Pairing of 44 active electrons in shells of a cubic grain: quasi-spin bounds

Above eight frozen levels, the model keeps six levels at ε = 0, 2, 3, 5, 7, 8 (in model units), with room for 3, 6, 3, 3, 6, 4 time-reversed pairs. Of the 44 electrons, two in level 2 stay unpaired (seniority 2), and their fixed energy 4 is left out. With p_j pairs in level j, and S₊ = Σ S_j₊ creating a pair in any state,
H = 4 p₂ + 6 p₃ + 10 p₄ + 14 p₅ + 16 p₆ − G S₊S₋, G = 1.
Bound the lowest energy E in this sector.

Bounds are rounded outwards (lower ones down, upper ones up), and the terms that go into them to the safe side. Gaps come from the printed numbers, unless stated otherwise.

Blocking leaves Ω = 3, 4, 3, 3, 6, 4 places for 21 pairs. The levels are quasi-spins 3/2, 2, 3/2, 3/2, 3, 2, with S_j₊S_j₋ = p_j(Ω_j − p_j + 1). The Fermi sea p = (3, 4, 3, 3, 6, 2) gives E ≤ 180 − 1·(3·1 + 4·1 + 3·1 + 3·1 + 6·1 + 2·3) = 155. The total quasi-spin is ≤ 23/2, so its Casimir gives S₊S₋ ≤ 21·3 = 63 and E ≥ 180 − 1·63 = 117. The state φ that attains 63 fills each level to 21/23, and has energy (21/23)·212 − 63 ≤ 130.57.

Cauchy–Schwarz. Here the hole ordering S₊S₋ = S₋S₊ + 19 does better. With weights w = 0.09, 0.136, 0.109, 0.128, 0.308, 0.229 of sum 1, S₋S₊ ≤ Σ S_j₋S_j₊/w_j, so H ≥ Σ f_j(p_j) − 19 with convex f_j:
f₁ = −(1/0.09)(p + 1)(3 − p), increments −11.11, 11.11, 33.33
f₂ = 4 p − (1/0.136)(p + 1)(4 − p), increments −10.71, 4.00, 18.71, 33.41
f₃ = 6 p − (1/0.109)(p + 1)(3 − p), increments −3.17, 15.17, 33.52
f₄ = 10 p − (1/0.128)(p + 1)(3 − p), increments 2.19, 17.81, 33.44
f₅ = 14 p − (1/0.308)(p + 1)(6 − p), increments 1.01, 7.51, 14.00, 20.49, 26.99, 33.48
f₆ = 16 p − (1/0.229)(p + 1)(4 − p), increments 7.27, 16.00, 24.73, 33.47
The 21 smallest increments end at 33.47 (next: 33.48) and give p = (3, 4, 2, 3, 5, 4), so E ≥ 0 + 16 − 15.523 + 30 + 50.519 + 64 − 19 ≥ 125.99.

Schur complement. The state φ draws 21 of 23 places without replacement, so its energy variance is (21·2/22)·[2672/23 − (212/23)²] ≤ 59.59. Orthogonal to φ the quasi-spin is ≤ 21/2, so S₊S₋ ≤ 20·2 and H ≥ 180 − 1·40 = 140. With φ's energy rounded down, the lower root of (130.565 − E)(140 − E) = 59.59 gives E ≥ 126.23.

Two-level pieces. Write H as a sum of five pieces, each with one step of the spectrum and a share of G, so that E is at least the sum of their minima. With q pairs above level k, a piece is tridiagonal in q, for two quasi-spins that Perron–Frobenius makes maximal.
k | piece | quasi-spins | q | lowest ≥
1 | 4 q − 0.09 S₊S₋ | 3/2, 10 | 18 to 20 | 66.700
2 | 2 q − 0.11 S₊S₋ | 7/2, 8 | 14 to 16 | 21.820
3 | 4 q − 0.29 S₊S₋ | 5, 13/2 | 11 to 13 | 28.218
4 | 4 q − 0.34 S₊S₋ | 13/2, 5 | 8 to 10 | 14.134
5 | 2 q − 0.17 S₊S₋ | 19/2, 2 | 2 to 4 | −3.784
Piece 1 has diagonal (66.87, 72.22, 77.93) and off-diagonal −0.09·(√114, √80). Shifted by −66.700, its pivots are 0.170, 0.0882, 3.9 > 0.
Piece 2 has diagonal (22.61, 25.38, 28.59) and off-diagonal −0.11·(√210, √192). Shifted by −21.820, its pivots are 0.790, 0.344, 0.0076 > 0.
Piece 3 has diagonal (31.53, 35.82, 41.27) and off-diagonal −0.29·(√240, √234). Shifted by −28.218, its pivots are 3.31, 1.51, 0.00024 > 0.
Summing all five, E ≥ 127.08.

Barta. No off-diagonal element of H is positive, so E is at least the least local energy Hψ/ψ of any ψ > 0. With the amplitude Π x_j^p_j on each placement of the 21 pairs, Hψ/ψ = Σ 2ε_j p_j − G[21 + (Σ p_j/x_j)(Σ (Ω_j − p_j) x_j)]. For x = 1, 0.8805, 0.8207, 0.7011, 0.5816, 0.5218, the five lowest of the 21 fillings p and the highest are
(3, 2, 3, 3, 6, 4): 204 − 1·(21 + 31.188·1.761) ≥ 128.077
(3, 4, 1, 3, 6, 4): 200 − 1·(21 + 31.0225·1.6414) ≥ 128.079
(3, 4, 3, 3, 4, 4): 184 − 1·(21 + 30.020632·1.1632) ≥ 128.080
(1, 4, 3, 3, 6, 4): 212 − 1·(21 + 31.4595·2) ≥ 128.081
(3, 4, 3, 3, 6, 2): 180 − 1·(21 + 29.6266·1.0436) ≥ 128.081
(2, 4, 3, 3, 6, 3): 196 − 1·(21 + 30.543·1.5218) ≥ 128.519
So E ≥ 128.077.

The projected BCS state (S₁₊ + 0.88 S₂₊ + 0.82 S₃₊ + 0.7 S₄₊ + 0.58 S₅₊ + 0.52 S₆₊)²¹|blocked⟩/21! has a squared norm of about 0.000125, the t²¹ coefficient of (1 + t)³ (1 + 0.7744 t)⁴ (1 + 0.6724 t)³ (1 + 0.49 t)³ (1 + 0.3364 t)⁶ (1 + 0.2704 t)⁴. It has ⟨p⟩ ≈ 2.88, 3.79, 2.82, 2.76, 5.31, 3.44 and, from unrounded values, Σ 2ε_j⟨p_j⟩ ≤ 189.01871 and ⟨S₊S₋⟩ ≥ 60.84463, so E ≤ 189.01871 − 1·60.84463 ≤ 128.1741. Barta's least and greatest local energies Hψ/ψ for a converged ψ > 0 (21 components, 20 ms) give 128.1738 ≤ E ≤ 128.1739, with ⟨p⟩ ≈ 2.88, 3.79, 2.82, 2.76, 5.31, 3.44. That upper bound is a gain of 26.8261 on the sea, of which this projected state misses 0.00075%.

The column G = 1 gives the gap from each lower bound above to 128.1739, as a share of that gain. The other two use their own gains, and retuned, unrounded bounds.
method | G = 0.25 | G = 1 | G = 4 | time
Casimir | 240% | 42% | 9.3% | <1 ms
Cauchy–Schwarz | 18% | 8.1% | 5.8% | 70 ms
Schur | 204% | 7.2% | 0.083% | <1 ms
two-level pieces | 46% | 4.1% | 0.25% | 0.1 s
Barta | 4.8% | 0.36% | 0.021% | 30 ms